Sturmian bounds for H₆⁵⁺ as a piece of the simple cubic lattice

Nuclei 1–6, each of charge 1, are fixed at (0,0,1), (0,1,1), (1,1,1), (1,2,0), (1,2,1) and (2,1,1), in units of 3. An electron in ℝ³, at distances r₁, …, r₆ from them, has H = −½Δ − 1/r₁ − … − 1/r₆ in atomic units. We enclose its ground energy E.

Bounds are rounded outwards (lower ones down, upper ones up), and the ratios Mv/v up for E's lower bound and down for its upper one. Gaps and percentages of −E come from the printed bounds.

The point group is C₁, and no two sites are equivalent. The table gives the distances Rᵢⱼ, the potential of the other charges Zⱼ, and ⟨H⟩ (rounded up) in each nucleus's own 1s orbital. Distances, overlaps and matrices are shown rounded, but used unrounded.
site | to 1 | to 2 | to 3 | to 4 | to 5 | to 6 | Σ Zⱼ/Rᵢⱼ | 1s energy
1 | 0 | 3 | 4.24 | 7.35 | 6.71 | 6.71 | 1.00 | −1.49
2 | 3 | 0 | 3 | 5.20 | 4.24 | 6 | 1.26 | −1.75
3 | 4.24 | 3 | 0 | 4.24 | 3 | 3 | 1.47 | −1.96
4 | 7.35 | 5.20 | 4.24 | 0 | 3 | 5.20 | 1.09 | −1.58
5 | 6.71 | 4.24 | 3 | 3 | 0 | 4.24 | 1.29 | −1.78
6 | 6.71 | 6 | 3 | 5.20 | 4.24 | 0 | 1.08 | −1.57
Site 3 gives E ≤ −1.96, and merging all 6 units of charge gives E ≥ −18.

In the inner product of −½Δ + k²/2, k/rᵢ = Σₙ Pᵢₙ/n, where Pᵢₙ projects on the n² Sturmians of shell n about site i (hydrogen orbitals, all with exponent k). So H ≥ −k²/2 exactly when K = Σ ZᵢPᵢₙ/n is at most k (Birman–Schwinger). Past shell N, replacing 1/n by 1/(N+1) raises K and gives a lower bound on E, while replacing it by 0 gives an upper bound. As Σₙ Pᵢₙ = 1, either leaves a finite matrix.

For N = 1, K ≤ 3 + ½Σ ZᵢPᵢ₁, and that sum's nonzero eigenvalues are those of Mᵢⱼ = S(Rᵢⱼ)Zⱼ, with the overlap S(R) = (1+kR)e^(−kR). For a positive v, the top one lies between the least and greatest (Mv)ᵢ/vᵢ (Collatz–Wielandt). At k = 3.55, S(3) = 0.00028 and the rest are under 0.0005. With v = 1 the greatest ratio is 1.001. So K ≤ 3 + 1.001/2 ≤ 3.55, and E ≥ −6.30125.
For the upper bound, K ≥ Σ ZᵢPᵢ₁. At k = 1.25, S(3) = 0.112, S(4.24) = 0.031, S(5.20) = 0.011, S(6) = 0.0047, S(6.71) = 0.0021 and S(7.35) = 0.0010. Here are M and a v:
M | 1 | 2 | 3 | 4 | 5 | 6 | v | Mv/v
1 | 1 | 0.112 | 0.031 | 0.001 | 0.002 | 0.002 | 5 | 1.255
2 | 0.112 | 1 | 0.112 | 0.011 | 0.031 | 0.005 | 8 | 1.270
3 | 0.031 | 0.112 | 1 | 0.031 | 0.112 | 0.112 | 11 | 1.264
4 | 0.001 | 0.011 | 0.031 | 1 | 0.112 | 0.011 | 6 | 1.252
5 | 0.002 | 0.031 | 0.112 | 0.112 | 1 | 0.031 | 9 | 1.260
6 | 0.002 | 0.005 | 0.112 | 0.011 | 0.031 | 1 | 6 | 1.271
So K reaches 1.252 ≥ 1.25, and E ≤ −0.78125.

More shells, with k tuned, give these bounds in interval arithmetic.
N | functions | tail 6/(N+1) | lower | upper | gap/(−E) | time
1 | 6 | 3 | −6.13 | −0.79 | 266% | 20 ms
2 | 30 | 2 | −3.57 | −1.06 | 125% | 20 ms
3 | 84 | 3/2 | −2.60 | −1.38 | 61% | 30 ms
4 | 180 | 6/5 | −2.23 | −1.65 | 29% | 0.1 s
6 | 546 | 6/7 | −2.07 | −1.94 | 6.5% | 0.4 s
8 | 1224 | 2/3 | −2.040 | −2.002 | 1.9% | 2.2 s
9 | 1710 | 3/5 | −2.036 | −2.009 | 1.3% | 5.7 s
From N = 6 to 9 the gap falls like N^−3.9. The upper bound passes site 3's −1.96 by N = 8. An uncertified Ritz calculation in 294 Gaussians gives −2.025.

A cut only misprices the weight beyond it. Here, uncertified, are the N = 9 trial state's weights ⟨Pᵢₙ⟩ in percent, the Gaussians' ⟨1/rᵢ⟩ = −∂E/∂Zᵢ, and the same derivative of the N = 2 lower bound.
site | n=1 | 2 | 3 | 4 | 5 | 6 | 7 | 8 | n>8 | ⟨1/rᵢ⟩ | at N=2
1 | 0.3 | 1.1 | 4.9 | 14.0 | 24.1 | 25.6 | 16.5 | 6.4 | 7.1 | 0.228 | 0.974
2 | 5.7 | 10.5 | 21.2 | 29.8 | 21.5 | 6.4 | 1.6 | 0.8 | 2.5 | 0.387 | 1.22
3 | 44.9 | 31.0 | 14.6 | 5.9 | 2.2 | 0.5 | 0.3 | 0.1 | 0.5 | 0.844 | 1.57
4 | 0.9 | 3.1 | 10.3 | 22.8 | 29.0 | 19.7 | 6.8 | 2.3 | 5.1 | 0.272 | 0.983
5 | 9.2 | 15.0 | 24.7 | 27.9 | 15.5 | 3.5 | 1.4 | 0.7 | 2.1 | 0.449 | 1.24
6 | 1.5 | 5.2 | 16.6 | 30.7 | 27.6 | 10.8 | 2.6 | 1.5 | 3.5 | 0.311 | 1.06
So ⟨−½Δ⟩ ≈ −2.025 + 0.228 + 0.387 + 0.844 + 0.272 + 0.449 + 0.311 ≈ 0.47. Cutting only some sites from 6 shells to 2 drops the lower bound from −2.065 to −2.293 for {1} (11% of −E), −2.267 for {4} (10%), −2.238 for {6} (8.6%), −2.216 for {2} (7.5%), −2.195 for {5} (6.5%) and −2.118 for {3} (2.6%).

Changing the charge of {3}, at N = 6:
charge | E
0.25 | [−1.68, −1.53]
0.5 | [−1.78, −1.64]
0.75 | [−1.89, −1.78]
1 | [−2.07, −1.94]
1.25 | [−2.36, −2.15]
1.5 | [−2.76, −2.39]
E is concave in it, with slope −⟨1/r₃⟩. So the chords from 1 to 0.25 and 1.5 prove 0.34 ≤ ⟨1/r₃⟩ ≤ 1.64.